Lower bounds for two species far apart

Example 1: the molecule CH₂ClN (SMILES C=NCl) and nitrous acid, in the valence orbitals of 6-31G

A. The molecule CH₂ClN (SMILES C=NCl). Its nuclei are fixed at these points, in Å:
C 0.238 −1.537 0
N −0.559 −0.572 0
Cl 0.08 1.013 0
H4 −0.209 −2.52 0
H5 1.325 −1.472 0
We keep 18 electrons in 14 localized RHF/6-31G valence orbitals, freeze 14 core electrons and leave out everything beyond the span of the intrinsic atomic orbitals (built on a minimal ANO-RCC basis). Filled in Hartree–Fock: 1 = σ(C–N), 2 = πz(C–N), 3 = σ(C–H4), 4 = σ(C–H5), 5 = sp(N), 6 = σ(N–Cl), 7 = s(Cl), 8 = pz(Cl), 9 = p(Cl). Empty: 10 = σ*(C–N), 11 = πz*(C–N), 12 = σ*(C–H4), 13 = σ*(C–H5), 14 = σ*(N–Cl). Its Hartree–Fock energy is −552.81750 hartree.

B. Nitrous acid (HNO₂, SMILES ON=O, with its heavy atoms numbered from the left). Its nuclei are fixed at these points, in Å:
O1 −0.062 −1.063 0
N 0.503 0.141 0
O3 −0.247 1.07 0
H −1.048 −1.043 0
We keep 18 electrons in 13 localized RHF/6-31G valence orbitals, freeze 6 core electrons and leave out everything beyond the span of the intrinsic atomic orbitals (built on a minimal ANO-RCC basis). Filled in Hartree–Fock: 1 = sp(O1), 2 = pz(O1), 3 = σ(O1–N), 4 = σ(O1–H), 5 = sp(N), 6 = σ(N–O3), 7 = πz(N–O3), 8 = sp(O3), 9 = p(O3). Empty: 10 = σ*(O1–N), 11 = σ*(O1–H), 12 = σ*(N–O3), 13 = πz*(N–O3). Its Hartree–Fock energy is −204.51912 hartree.

They are too far apart to interact, so H = H_A + H_B, where each part is the Hamiltonian in that species' orbitals, defined by its integrals rounded to doubles. Let E_A(N), E_B(N) and E(N) be the lowest energies of H_A, H_B and H with N electrons, at any spin, in this finite basis and not the continuum. Energies are in millihartree, measured from the Hartree–Fock energies as rounded above. Hartree–Fock means the solution that our iterations reach, which need not be the lowest. Bounds are proved, rounding errors included, and other numbers are only computed. The bounds are rounded outwards, and the windows between them come from the printed numbers. A solve can stop short of its optimum, usually by under 0.1 millihartree, so two solves of the same program can differ slightly.

A lower bound L comes from a semidefinite program that writes H − L as a sum of squares, plus terms that vanish at this electron number. The P, Q and G conditions supply the squares O†O in which O is a sum of terms a_p a_q (P), of terms a†_p a†_q (Q), or of terms a†_p a_q and a constant (G). The T2′ condition supplies (C + u)†(C + u) + (C + v)(C + v)†, whose three-body parts cancel. Here C is a sum of cubic terms a†_p a_q a_r, and u and v are sums of single annihilators. We average over the directions of the spin, and use the doublet part of T2′, with the terms E_pq a_r, where E_pq = a†_p↑ a_q↑ + a†_p↓ a_q↓. The dual program minimizes the energy over one- and two-electron density matrices that give the vanishing terms a zero mean and no allowed square a negative one. No real state need have these relaxed density matrices.

An upper bound comes from a trial state, at the spin that comes out lowest among those that we try. At each spin we try two or more choices of orbitals and starting point, suggested by a rough solve with T2′ in full, and keep the most promising.

First A alone, as a cation, neutral and anion, with upper bounds from selected-CI trial states.
N | trial state | E_A(N) ≤ | with P, Q and G, ≥ | with T2′, ≥
17 | doublet | 212.5 | 153.1 | 209.3
18 | singlet | −154.1 | −193.0 | −155.3
19 | doublet | 29.3 | −18.8 | 26.8

Next B alone, as a cation, neutral and anion, with upper bounds from selected-CI trial states.
N | trial state | E_B(N) ≤ | with P, Q and G, ≥ | with T2′, ≥
17 | doublet | 235.0 | 171.6 | 229.8
18 | singlet | −183.6 | −215.6 | −185.3
19 | doublet | −45.4 | −69.5 | −46.7

H conserves the number of electrons on each side, so E(N) is the least of E_A(N_A) + E_B(N − N_A) over integers N_A. We can bound each such case by adding the separate bounds. A single program for both species knows only the total, so it can do no better, and its relaxed density matrices need not give N_A a definite value.

N = 36, with no net charge. The cases that the tables above cover are these.
N_A | upper bound | lower, with P, Q and G | with T2′
17 | 212.5 − 45.4 = 167.1 | 153.1 − 69.5 = 83.6 | 209.3 − 46.7 = 162.6
18 | −154.1 − 183.6 = −337.7 | −193.0 − 215.6 = −408.6 | −155.3 − 185.3 = −340.6
19 | 29.3 + 235.0 = 264.3 | −18.8 + 171.6 = 152.8 | 26.8 + 229.8 = 256.6
So E(36) ≤ −337.7. The single program gives these bounds. Its shortfall is measured from the least of the sums above, with or without T2′ accordingly.
conditions | mean of N_A | variance of N_A | E(36) ≥ | window | shortfall
P, Q and G | 17.99 | 0.004 | −410.3 | 72.6 | 1.7
T2′ with p, q and r on the same species | 18.00 | 0.000 | −340.6 | 2.9 | within rounding
T2′ in full | 18.00 | 0.000 | −340.6 | 2.9 | within rounding

N = 35, a net charge of +1. The cases that the tables above cover are these.
N_A | upper bound | lower, with P, Q and G | with T2′
17 | 212.5 − 183.6 = 28.9 | 153.1 − 215.6 = −62.5 | 209.3 − 185.3 = 24.0
18 | −154.1 + 235.0 = 80.9 | −193.0 + 171.6 = −21.4 | −155.3 + 229.8 = 74.5
So E(35) ≤ 28.9. The single program gives these bounds. Its shortfall is measured from the least of the sums above, with or without T2′ accordingly.
conditions | mean of N_A | variance of N_A | E(35) ≥ | window | shortfall
P, Q and G | 17.44 | 0.013 | −140.7 | 169.6 | 78.2
T2′ with p, q and r on the same species | 17.42 | 0.007 | −31.9 | 60.8 | 55.9
T2′ in full | 17.42 | 0.007 | −31.7 | 60.6 | 55.7

N_A is an integer, so X = (N_A − 17)(N_A − 18) is never negative. Yet in the last row its mean is 0.007 − 0.42·0.58 = −0.237. So we bound H − μX, which lies below H for μ ≥ 0, with T2′ in full. That can gain at most 0.237 μ, and the best μ brings the relaxed mean of X to zero. We round the largest possible gains up.
We start at the μ whose largest possible gain is about 45% of the window, and choose up to five more from the results so far and the window that is left.
μ | largest possible gain | E(35) ≥ | gain | relaxed mean of N_A | of X
110 | 26.1 | −6.4 | 25.3 | 17.38 | −0.221
220 | 52.2 | 16.0 | 47.7 | 17.26 | −0.168
280 | 66.4 | 23.1 | 54.8 | 17.07 | −0.051
370 | 87.7 | 23.1 | 54.8 | 17.01 | 0.061
330 | 78.3 | 23.9 | 55.6 | 17.00 | 0.003
The window is now 5.0.

N = 37, a net charge of −1. The cases that the tables above cover are these.
N_A | upper bound | lower, with P, Q and G | with T2′
18 | −154.1 − 45.4 = −199.5 | −193.0 − 69.5 = −262.5 | −155.3 − 46.7 = −202.0
19 | 29.3 − 183.6 = −154.3 | −18.8 − 215.6 = −234.4 | 26.8 − 185.3 = −158.5
So E(37) ≤ −199.5. The single program gives these bounds. Its shortfall is measured from the least of the sums above, with or without T2′ accordingly.
conditions | mean of N_A | variance of N_A | E(37) ≥ | window | shortfall
P, Q and G | 18.45 | 0.007 | −352.9 | 153.4 | 90.4
T2′ with p, q and r on the same species | 18.44 | 0.008 | −274.6 | 75.1 | 72.6
T2′ in full | 18.44 | 0.005 | −274.5 | 75.0 | 72.5

N_A is an integer, so X = (N_A − 18)(N_A − 19) is never negative. Yet in the last row its mean is 0.005 − 0.44·0.56 = −0.241. So we bound H − μX, which lies below H for μ ≥ 0, with T2′ in full. That can gain at most 0.241 μ, and the best μ brings the relaxed mean of X to zero.
μ | largest possible gain | E(37) ≥ | gain | relaxed mean of N_A | of X
140 | 33.8 | −241.2 | 33.3 | 18.40 | −0.229
280 | 67.5 | −211.9 | 62.6 | 18.27 | −0.174
340 | 82.0 | −204.2 | 70.3 | 18.10 | −0.063
400 | 96.4 | −203.9 | 70.6 | 18.06 | 0.081
380 | 91.6 | −203.0 | 71.5 | 18.04 | 0.014
The window is now 3.5.

Example 2: the singlet CH₂ClN (SMILES [CH]NCl) and nitroxyl, in the valence orbitals of 6-31G

The definitions and methods carry over from above, with every symbol now referring to this example.

A. The singlet CH₂ClN (SMILES [CH]NCl). Its nuclei are fixed at these points, in Å:
C −0.267 1.791 0
N 0.436 0.813 0
Cl −0.091 −1.117 0
H4 −1.341 1.805 0
H5 1.44 0.74 0
We keep 18 electrons in 14 localized RHF/6-31G valence orbitals, freeze 14 core electrons and leave out everything beyond the span of the intrinsic atomic orbitals (built on a minimal ANO-RCC basis). Filled in Hartree–Fock: 1 = σ(C–N), 2 = πz(C–N), 3 = sp(C) − sp(N), 4 = σ(C–H4), 5 = σ(N–Cl), 6 = σ(N–H5), 7 = s(Cl), 8 = p(Cl), 9 = pz(Cl). Empty: 10 = πz*(C–N), 11 = σ*(C–N), 12 = σ*(C–N–Cl), 13 = σ*(C–H4), 14 = σ*(N–H5). Its Hartree–Fock energy is −552.77390 hartree.

B. Nitroxyl (HNO, SMILES N=O). Its nuclei are fixed at these points, in Å:
N 0.157 0.557 0
O −0.044 −0.627 0
H −0.743 1.12 0
We keep 12 electrons in 9 localized RHF/6-31G valence orbitals, freeze 4 core electrons and leave out everything beyond the span of the intrinsic atomic orbitals (built on a minimal ANO-RCC basis). Filled in Hartree–Fock: 1 = sp(N), 2 = σ(N–O), 3 = πz(N–O), 4 = σ(N–H), 5 = sp(O), 6 = p(O). Empty: 7 = σ*(N–O), 8 = πz*(N–O), 9 = σ*(N–H). Its Hartree–Fock energy is −129.71250 hartree.

Energies are in millihartree, measured from the Hartree–Fock energies as rounded above.

First A alone, as a cation, neutral and anion, with upper bounds from selected-CI trial states.
N | trial state | E_A(N) ≤ | with P, Q and G, ≥ | with T2′, ≥
17 | doublet | 145.1 | 86.1 | 141.7
18 | singlet | −175.2 | −218.5 | −177.0
19 | doublet | −66.6 | −110.0 | −68.7

Next B alone, as a cation, neutral and anion, with upper bounds from selected-CI trial states.
N | trial state | E_B(N) ≤ | with P, Q and G, ≥ | with T2′, ≥
11 | doublet | 245.1 | 208.1 | 241.9
12 | singlet | −133.8 | −153.7 | −134.7
13 | doublet | 11.7 | −0.1 | 11.1

N = 30, with no net charge. The cases that the tables above cover are these.
N_A | upper bound | lower, with P, Q and G | with T2′
17 | 145.1 + 11.7 = 156.8 | 86.1 − 0.1 = 86.0 | 141.7 + 11.1 = 152.8
18 | −175.2 − 133.8 = −309.0 | −218.5 − 153.7 = −372.2 | −177.0 − 134.7 = −311.7
19 | −66.6 + 245.1 = 178.5 | −110.0 + 208.1 = 98.1 | −68.7 + 241.9 = 173.2
So E(30) ≤ −309.0. The single program gives these bounds. Its shortfall is measured from the least of the sums above, with or without T2′ accordingly.
conditions | mean of N_A | variance of N_A | E(30) ≥ | window | shortfall
P, Q and G | 17.98 | 0.004 | −374.1 | 65.1 | 1.9
T2′ with p, q and r on the same species | 18.00 | 0.000 | −311.7 | 2.7 | within rounding
T2′ in full | 18.00 | 0.000 | −311.7 | 2.7 | within rounding

N = 29, a net charge of +1. The cases that the tables above cover are these.
N_A | upper bound | lower, with P, Q and G | with T2′
17 | 145.1 − 133.8 = 11.3 | 86.1 − 153.7 = −67.6 | 141.7 − 134.7 = 7.0
18 | −175.2 + 245.1 = 69.9 | −218.5 + 208.1 = −10.4 | −177.0 + 241.9 = 64.9
So E(29) ≤ 11.3. The single program gives these bounds. Its shortfall is measured from the least of the sums above, with or without T2′ accordingly.
conditions | mean of N_A | variance of N_A | E(29) ≥ | window | shortfall
P, Q and G | 17.43 | 0.008 | −145.4 | 156.7 | 77.8
T2′ with p, q and r on the same species | 17.41 | 0.005 | −52.7 | 64.0 | 59.7
T2′ in full | 17.41 | 0.006 | −52.7 | 64.0 | 59.7

N_A is an integer, so X = (N_A − 17)(N_A − 18) is never negative. Yet in the last row its mean is 0.006 − 0.41·0.59 = −0.236. So we bound H − μX, which lies below H for μ ≥ 0, with T2′ in full. That can gain at most 0.236 μ, and the best μ brings the relaxed mean of X to zero.
μ | largest possible gain | E(29) ≥ | gain | relaxed mean of N_A | of X
120 | 28.4 | −24.9 | 27.8 | 17.37 | −0.222
240 | 56.7 | −1.0 | 51.7 | 17.23 | −0.157
300 | 70.8 | 5.8 | 58.5 | 17.07 | −0.050
390 | 92.1 | 6.7 | 59.4 | 17.00 | 0.026
340 | 80.3 | 6.7 | 59.4 | 17.01 | −0.008
The window is now 4.6.

N = 31, a net charge of −1. The cases that the tables above cover are these.
N_A | upper bound | lower, with P, Q and G | with T2′
18 | −175.2 + 11.7 = −163.5 | −218.5 − 0.1 = −218.6 | −177.0 + 11.1 = −165.9
19 | −66.6 − 133.8 = −200.4 | −110.0 − 153.7 = −263.7 | −68.7 − 134.7 = −203.4
So E(31) ≤ −200.4. The single program gives these bounds. Its shortfall is measured from the least of the sums above, with or without T2′ accordingly.
conditions | mean of N_A | variance of N_A | E(31) ≥ | window | shortfall
P, Q and G | 18.55 | 0.008 | −347.0 | 146.6 | 83.3
T2′ with p, q and r on the same species | 18.56 | 0.004 | −275.6 | 75.2 | 72.2
T2′ in full | 18.56 | 0.004 | −275.4 | 75.0 | 72.0

N_A is an integer, so X = (N_A − 18)(N_A − 19) is never negative. Yet in the last row its mean is 0.004 − 0.56·0.44 = −0.242. So we bound H − μX, which lies below H for μ ≥ 0, with T2′ in full. That can gain at most 0.242 μ, and the best μ brings the relaxed mean of X to zero.
μ | largest possible gain | E(31) ≥ | gain | relaxed mean of N_A | of X
140 | 33.9 | −242.1 | 33.3 | 18.59 | −0.227
280 | 67.8 | −212.6 | 62.8 | 18.74 | −0.164
340 | 82.3 | −205.5 | 69.9 | 18.90 | −0.065
400 | 96.8 | −203.9 | 71.5 | 18.99 | 0.019
The window is now 3.5.

Example 3: the triplet CHBO (SMILES [CH]B=O) and triplet isodiazene, in the valence orbitals of 6-31G

The definitions and methods carry over from above, with every symbol now referring to this example.

A. The triplet CHBO (SMILES [CH]B=O). Its nuclei are fixed at these points, in Å:
C 0 0 1.362
B 0 0 −0.071
O 0 0 −1.28
H 0 0 2.421
We keep 14 electrons in 13 localized ROHF/6-31G valence orbitals of the triplet, freeze 6 core electrons and leave out everything beyond the span of the intrinsic atomic orbitals (built on a minimal ANO-RCC basis). Filled in Hartree–Fock: 1 = σ(C–B), 2 = σ(C–H), 3 = σ(B–O), 4 = πx(B–O), 5 = πy(B–O), 6 = sp(O). Half filled: 7 = px(C), 8 = py(C). Empty: 9 = σ*(C–B), 10 = σ*(C–H), 11 = σ*(B–O), 12 = πx*(B–O), 13 = πy*(B–O). Its Hartree–Fock energy is −137.89813 hartree.

B. Triplet isodiazene (H₂N₂, SMILES [NH2+]=[N-], with its heavy atoms numbered from the left). Its nuclei are fixed at these points, in Å:
N1 0.507 0.088 0
N2 −0.788 −0.024 0
H3 0.981 −0.226 0.85
H4 0.981 −0.226 −0.85
We keep 12 electrons in 10 localized ROHF/6-31G valence orbitals of the triplet, freeze 4 core electrons and leave out everything beyond the span of the intrinsic atomic orbitals (built on a minimal ANO-RCC basis). Filled in Hartree–Fock: 1 = σ(N1–N2), 2 = π(N1–N2), 3 = σ(N1–H3), 4 = σ(N1–H4), 5 = s(N2). Half filled: 6 = π*(N1–N2), 7 = pz(N2). Empty: 8 = σ*(N1–N2), 9 = σ*(N1–H3), 10 = σ*(N1–H4). Its Hartree–Fock energy is −109.92842 hartree.

Energies are in millihartree, measured from the Hartree–Fock energies as rounded above.

First A alone, as a cation, neutral and anion, with upper bounds from selected-CI trial states.
N | trial state | E_A(N) ≤ | with P, Q and G, ≥ | with T2′, ≥
13 | doublet | 254.5 | 182.5 | 245.1
14 | triplet | −141.3 | −199.6 | −144.6
15 | doublet | −102.8 | −168.8 | −108.1

Next B alone, as a cation, neutral and anion, with upper bounds from selected-CI trial states.
N | trial state | E_B(N) ≤ | with P, Q and G, ≥ | with T2′, ≥
11 | doublet | 199.0 | 155.5 | 196.7
12 | triplet | −87.8 | −128.3 | −89.7
13 | doublet | 69.9 | 44.2 | 68.8

N = 26, with no net charge. The cases that the tables above cover are these.
N_A | upper bound | lower, with P, Q and G | with T2′
13 | 254.5 + 69.9 = 324.4 | 182.5 + 44.2 = 226.7 | 245.1 + 68.8 = 313.9
14 | −141.3 − 87.8 = −229.1 | −199.6 − 128.3 = −327.9 | −144.6 − 89.7 = −234.3
15 | −102.8 + 199.0 = 96.2 | −168.8 + 155.5 = −13.3 | −108.1 + 196.7 = 88.6
So E(26) ≤ −229.1. The single program gives these bounds. Its shortfall is measured from the least of the sums above, with or without T2′ accordingly.
conditions | mean of N_A | variance of N_A | E(26) ≥ | window | shortfall
P, Q and G | 14.12 | 0.001 | −335.5 | 106.4 | 7.6
T2′ with p, q and r on the same species | 14.07 | 0.001 | −237.2 | 8.1 | 2.9
T2′ in full | 14.07 | 0.000 | −237.2 | 8.1 | 2.9

N_A is an integer, so X = (N_A − 14)(N_A − 15) is never negative. Yet in the last row its mean is 0.000 − 0.07·0.93 = −0.065. So we bound H − μX, which lies below H for μ ≥ 0, with T2′ in full. That can gain at most 0.065 μ, and the best μ brings the relaxed mean of X to zero.
μ | largest possible gain | E(26) ≥ | gain | relaxed mean of N_A | of X
55 | 3.6 | −235.0 | 2.2 | 14.02 | −0.022
91 | 6.0 | −234.4 | 2.8 | 14.01 | −0.009
120 | 7.8 | −234.3 | 2.9 | 14.00 | 0.001
The window is now 5.2.

N = 25, a net charge of +1. The cases that the tables above cover are these.
N_A | upper bound | lower, with P, Q and G | with T2′
13 | 254.5 − 87.8 = 166.7 | 182.5 − 128.3 = 54.2 | 245.1 − 89.7 = 155.4
14 | −141.3 + 199.0 = 57.7 | −199.6 + 155.5 = −44.1 | −144.6 + 196.7 = 52.1
So E(25) ≤ 57.7. The single program gives these bounds. Its shortfall is measured from the least of the sums above, with or without T2′ accordingly.
conditions | mean of N_A | variance of N_A | E(25) ≥ | window | shortfall
P, Q and G | 13.63 | 0.001 | −105.5 | 163.2 | 61.4
T2′ with p, q and r on the same species | 13.64 | 0.000 | 0.9 | 56.8 | 51.2
T2′ in full | 13.64 | 0.000 | 0.9 | 56.8 | 51.2

N_A is an integer, so X = (N_A − 13)(N_A − 14) is never negative. Yet in the last row its mean is 0.000 − 0.64·0.36 = −0.230. So we bound H − μX, which lies below H for μ ≥ 0, with T2′ in full. That can gain at most 0.230 μ, and the best μ brings the relaxed mean of X to zero.
μ | largest possible gain | E(25) ≥ | gain | relaxed mean of N_A | of X
110 | 25.3 | 25.3 | 24.4 | 13.70 | −0.211
220 | 50.6 | 45.7 | 44.8 | 13.83 | −0.142
290 | 66.7 | 51.5 | 50.6 | 13.98 | −0.022
350 | 80.5 | 52.2 | 51.3 | 14.00 | −0.002
390 | 89.7 | 51.5 | 50.6 | 14.02 | 0.093
The window is now 5.5.

N = 27, a net charge of −1. The cases that the tables above cover are these.
N_A | upper bound | lower, with P, Q and G | with T2′
14 | −141.3 + 69.9 = −71.4 | −199.6 + 44.2 = −155.4 | −144.6 + 68.8 = −75.8
15 | −102.8 − 87.8 = −190.6 | −168.8 − 128.3 = −297.1 | −108.1 − 89.7 = −197.8
So E(27) ≤ −190.6. The single program gives these bounds. Its shortfall is measured from the least of the sums above, with or without T2′ accordingly.
conditions | mean of N_A | variance of N_A | E(27) ≥ | window | shortfall
P, Q and G | 14.67 | 0.003 | −341.9 | 151.3 | 44.8
T2′ with p, q and r on the same species | 14.65 | 0.001 | −242.9 | 52.3 | 45.1
T2′ in full | 14.65 | 0.000 | −242.9 | 52.3 | 45.1

N_A is an integer, so X = (N_A − 14)(N_A − 15) is never negative. Yet in the last row its mean is 0.000 − 0.65·0.35 = −0.228. So we bound H − μX, which lies below H for μ ≥ 0, with T2′ in full. That can gain at most 0.228 μ, and the best μ brings the relaxed mean of X to zero.
μ | largest possible gain | E(27) ≥ | gain | relaxed mean of N_A | of X
100 | 22.8 | −221.1 | 21.8 | 14.71 | −0.207
200 | 45.6 | −203.0 | 39.9 | 14.82 | −0.148
270 | 61.6 | −198.0 | 44.9 | 15.01 | 0.009
The window is now 7.4.

Example 4: the radical GeH₂N (SMILES [NH]=[GeH]) and a copy of itself, in the valence orbitals of 6-31G

The definitions and methods carry over from above, with every symbol now referring to this example.

A. The radical GeH₂N (SMILES [NH]=[GeH]). Its nuclei are fixed at these points, in Å:
N 0.152 −1.333 0
Ge −0.066 0.334 0
H3 −0.443 −2.143 0
H4 1.492 0.788 0
We keep 11 electrons in 10 localized ROHF/6-31G valence orbitals of the doublet, freeze 30 core electrons and leave out everything beyond the span of the intrinsic atomic orbitals (built on a minimal ANO-RCC basis). Filled in Hartree–Fock: 1 = σ(N–Ge), 2 = πz(N–Ge), 3 = σ(N–H3), 4 = sp(Ge), 5 = σ(Ge–H4). Half filled: 6 = p(N). Empty: 7 = σ*(N–Ge), 8 = πz*(N–Ge), 9 = σ*(N–H3), 10 = σ*(Ge–H4). Its Hartree–Fock energy is −2130.53220 hartree.

B is a copy of A. Energies are in millihartree, measured from the Hartree–Fock energies as rounded above.

First A alone, as a cation, neutral and anion, with upper bounds from selected-CI trial states.
N | trial state | E_A(N) ≤ | with P, Q and G, ≥ | with T2′, ≥
10 | singlet | 185.3 | 147.4 | 182.9
11 | doublet | −107.6 | −148.3 | −110.2
12 | singlet | −89.7 | −111.9 | −90.4

N = 22, with no net charge. The cases that the tables above cover are these, up to swapping A and B.
N_A | upper bound | lower, with P, Q and G | with T2′
10 | 185.3 − 89.7 = 95.6 | 147.4 − 111.9 = 35.5 | 182.9 − 90.4 = 92.5
11 | −107.6 − 107.6 = −215.2 | −148.3 − 148.3 = −296.6 | −110.2 − 110.2 = −220.4
So E(22) ≤ −215.2. The single program gives these bounds. Its shortfall is measured from the least of the sums above, with or without T2′ accordingly.
conditions | mean of N_A | variance of N_A | E(22) ≥ | window | shortfall
P, Q and G | 11.00 | 0.002 | −297.0 | 81.8 | 0.4
T2′ with p, q and r on the same species | 11.00 | 0.000 | −220.4 | 5.2 | within rounding
T2′ in full | 11.00 | 0.000 | −220.4 | 5.2 | within rounding

N = 21, a net charge of +1. The cases that the tables above cover are these, up to swapping A and B.
N_A | upper bound | lower, with P, Q and G | with T2′
10 | 185.3 − 107.6 = 77.7 | 147.4 − 148.3 = −0.9 | 182.9 − 110.2 = 72.7
So E(21) ≤ 77.7. The single program gives these bounds. Its shortfall is measured from the least of the sums above, with or without T2′ accordingly.
conditions | mean of N_A | variance of N_A | E(21) ≥ | window | shortfall
P, Q and G | 10.50 | 0.001 | −85.8 | 163.5 | 84.9
T2′ with p, q and r on the same species | 10.50 | 0.003 | −0.9 | 78.6 | 73.6
T2′ in full | 10.50 | 0.002 | −0.8 | 78.5 | 73.5

N_A is an integer, so X = (N_A − 10)(N_A − 11) is never negative. Yet in the last row its mean is 0.002 − 0.50·0.50 = −0.248. So we bound H − μX, which lies below H for μ ≥ 0, with T2′ in full. That can gain at most 0.248 μ, and the best μ brings the relaxed mean of X to zero.
μ | largest possible gain | E(21) ≥ | gain | relaxed mean of N_A | of X
140 | 34.8 | 34.0 | 34.8 | 10.50 | −0.246
280 | 69.5 | 66.7 | 67.5 | 10.50 | −0.151
340 | 84.4 | 20.6 | 21.4 | 10.49 | 3.628
330 | 81.9 | 46.8 | 47.6 | 10.49 | 1.767
320 | 79.4 | 59.4 | 60.2 | 10.50 | 0.865
310 | 76.9 | 65.9 | 66.7 | 10.50 | 0.423
The window is now 11.0.

N = 23, a net charge of −1. The cases that the tables above cover are these, up to swapping A and B.
N_A | upper bound | lower, with P, Q and G | with T2′
11 | −107.6 − 89.7 = −197.3 | −148.3 − 111.9 = −260.2 | −110.2 − 90.4 = −200.6
So E(23) ≤ −197.3. The single program gives these bounds. Its shortfall is measured from the least of the sums above, with or without T2′ accordingly.
conditions | mean of N_A | variance of N_A | E(23) ≥ | window | shortfall
P, Q and G | 11.50 | 0.009 | −335.2 | 137.9 | 75.0
T2′ with p, q and r on the same species | 11.50 | 0.004 | −264.4 | 67.1 | 63.8
T2′ in full | 11.50 | 0.004 | −264.3 | 67.0 | 63.7

N_A is an integer, so X = (N_A − 11)(N_A − 12) is never negative. Yet in the last row its mean is 0.004 − 0.50·0.50 = −0.246. So we bound H − μX, which lies below H for μ ≥ 0, with T2′ in full. That can gain at most 0.246 μ, and the best μ brings the relaxed mean of X to zero.
μ | largest possible gain | E(23) ≥ | gain | relaxed mean of N_A | of X
120 | 29.6 | −235.2 | 29.1 | 11.50 | −0.237
240 | 59.1 | −208.3 | 56.0 | 11.50 | −0.187
290 | 71.4 | −203.0 | 61.3 | 11.50 | 0.010
The window is now 5.7.